Ground-state bootstrap of a double well coupled to two harmonic modes

On the whole of ℝ³, with ħ = 1, H = 0.25p_x² + 0.5p_y² + 0.5p_z² + V and
  V = 0.5(x² − 1)² + x + 0.25(y − x)² + (z − x²/2)².
Bound the ground energy E₀ on both sides.

Bounds, including derived ones, are rounded outwards (lower ones down, upper ones up). Widths and growth factors come from the printed numbers, and keep two significant digits.

Expanded, V = 0.75x⁴ − x²z − 0.75x² − 0.5xy + 0.25y² + z² + x + 0.5. The partial derivatives of V are
  V_x = 3x³ − 2xz − 1.5x − 0.5y + 1
  V_y = −0.5x + 0.5y
  V_z = −x² + 2z
Stationarity, ⟨[H, O]⟩ = 0, gives
  O = xp_x: ⟨p_x²⟩ = 6⟨x⁴⟩ − 4⟨x²z⟩ − 3⟨x²⟩ − ⟨xy⟩ + 2⟨x⟩
  O = yp_y: ⟨p_y²⟩ = −0.5⟨xy⟩ + 0.5⟨y²⟩
  O = zp_z: ⟨p_z²⟩ = −⟨x²z⟩ + 2⟨z²⟩
  O = p_x: 3⟨x³⟩ − 2⟨xz⟩ − 1.5⟨x⟩ − 0.5⟨y⟩ + 1 = 0
  O = p_y: −0.5⟨x⟩ + 0.5⟨y⟩ = 0
So E₀ = ⟨ε⟩, with ε = 2.25x⁴ − 2.5x²z − 1.5x² − xy + 0.5y² + 2z² + 1.5x + 0.5.

Every state has ⟨O†O⟩ ≥ 0, and the ground state also has ⟨O†[H, O]⟩ ≥ 0, as O cannot lower its energy. For O = ∂_x + W, with a polynomial W, these are ⟨P⟩ ≥ 0 and ⟨N⟩ ≥ 0, where
  P = 2xV_x + W² − W_x, N = ½V_xx − 2WV_x + 0.25W_x² + 0.5W_y² + 0.5W_z², and likewise in the other variables, with their own ⟨p²⟩ from above as the first term of P.

From below:
  O = ∂_x + 1.54 + 0.355x − 0.217y + 0.637z − 1.59x²: P₁ = 8.5281x⁴ − 1.1289x³ + 0.69006x²y − 6.02566x²z − 7.771175x² − 1.15407xy + 0.45227xz + 0.047089y² − 0.276458yz + 0.405769z² + 6.2734x − 0.66836y + 1.96196z + 2.0166
  O = ∂_y + 0.26 − 0.666x + 0.689y + 0.034z − 0.232x²: P₂ = 0.053824x⁴ + 0.309024x³ − 0.319696x²y − 0.015776x²z + 0.322916x² − 1.417748xy − 0.045288xz + 0.974721y² + 0.046852yz + 0.001156z² − 0.34632x + 0.35828y + 0.01768z − 0.6214
  O = ∂_z − 0.372 − 0.068x + 0.034y + 1.34z − 0.363x²: P₃ = 0.131769x⁴ + 0.049368x³ − 0.024684x²y − 1.97284x²z + 0.274696x² − 0.004624xy − 0.18224xz + 0.001156y² + 0.09112yz + 3.7956z² + 0.050592x − 0.025296y − 0.99696z − 1.201616
  ε − 0.25P₁ − 0.5P₂ − 0.5P₃ = 0.0251785x⁴ + 0.103029x³ − 0.000325x²y + 0.000723x²z + 0.14398775x² − 0.0002965xy + 0.0006965xz + 0.00028925y² + 0.0001285yz + 0.00017975z² + 0.079514x + 0.000598y − 0.00085z + 0.907358
This equals 0.889 + vᵀGv, where the positive pivots of G's Gaussian elimination show that it is a sum of squares:
  v = (z, y, x², x, 1), G = [0.00017975, 0.00006425, 0.0003615, 0.00034825, −0.000425; 0.00006425, 0.00028925, −0.0001625, −0.00014825, 0.000299; 0.0003615, −0.0001625, 0.0251785, 0.0515145, 0.018; 0.00034825, −0.00014825, 0.0515145, 0.10798775, 0.039757; −0.000425, 0.000299, 0.018, 0.039757, 0.018358], pivots ≈ 1.8×10⁻⁴, 2.7×10⁻⁴, 0.024, 0.0013, 8.5×10⁻⁴
Hence E₀ ≥ 0.889.

Give weight 1 to x and weight 2 to y, z and each momentum. Both conditions, for all O up to a total weight, and stationarity, for products of two such O, form a semidefinite program in the moments. Its least and greatest ⟨H⟩ bound E₀, and its duals are checked exactly. The width between the bounds is relative to the zero-point energy, E₀ − min V ≈ 2.00.

constraints | free moments | lower | upper | width | seconds
⟨V⟩ with position moments only | 13 | −1.1035 | none | — | 0.01
weight 2, without ⟨O†[H, O]⟩ ≥ 0 | 9 | 0.8921 | none | — | 0.02
weight 2 (8 operators) | 10 | 0.8921 | 1.86 | 0.48 | 0.04
weight 3 (14 operators) | 28 | 0.8985 | 0.944 | 0.023 | 0.09
weight 4 (35 operators) | 60 | 0.9000735 | 0.9000815 | 4.0×10⁻⁶ | 0.9
weight 5 (56 operators) | 136 | 0.90007479 | 0.90007490 | 5.5×10⁻⁸ | 6

Trial states give E₀ ≤ 0.976 (Hartree product) and E₀ ≤ 0.90007485 (24 oscillator states a variable). The bootstrap's upper bound passes the first at weight 3.

With constraints left out at weight 4, each bound's distance from the opposite end of the best interval, [0.90007479, 0.90007485], grows by the factor in brackets:

restriction | lower | upper
momenta appear in no product | 0.8982 (×1400) | 1.64 (×1.1×10⁵)
no O above weight 2 mixes variables | 0.8990 (×800) | 0.914 (×2100)
⟨O†O⟩ only without momenta | 0.828 (×53000) | 0.916 (×2400)
⟨O†O⟩ only to weight 3 | 0.900050 (×18) | 0.90023 (×23)
no O of weight 4 acts on y | 0.900056 (×14) | 0.90026 (×28)

The same constraints bound other means. The further columns are uncertified.

mean of | certified at weight 4 | a loose optimum at weight 2, without ⟨O†[H, O]⟩ ≥ 0 | Hartree product state
x | [−0.97637, −0.97630] | −0.97 | −0.98
y | [−0.97637, −0.97630] | −0.97 | −0.98
z | [0.56199, 0.56203] | 0.55 | 0.55
x² | [1.12399, 1.12405] | 1.11 | 1.10
y² | [1.70204, 1.70213] | 1.69 | 1.67
z² | [0.72258, 0.72261] | 0.72 | 0.66
xy | [1.01366, 1.01374] | 1.00 | 0.96
yz | [−0.59219, −0.59215] | −0.58 | −0.54
xz | [−0.62412, −0.62409] | −0.62 | −0.54

The covariance of x and y is in [0.06036, 0.06058], so they are correlated. The variance of x is at least 0.17, so the dipole sum rule makes its polarizability at least 8 × 0.17² ≥ 0.231. The harmonic approximation min V + ½Σω, with min V ≈ −1.1034 and ω ≈ 0.673, 1.122, 2.391, gives 0.9896, which is provably too high.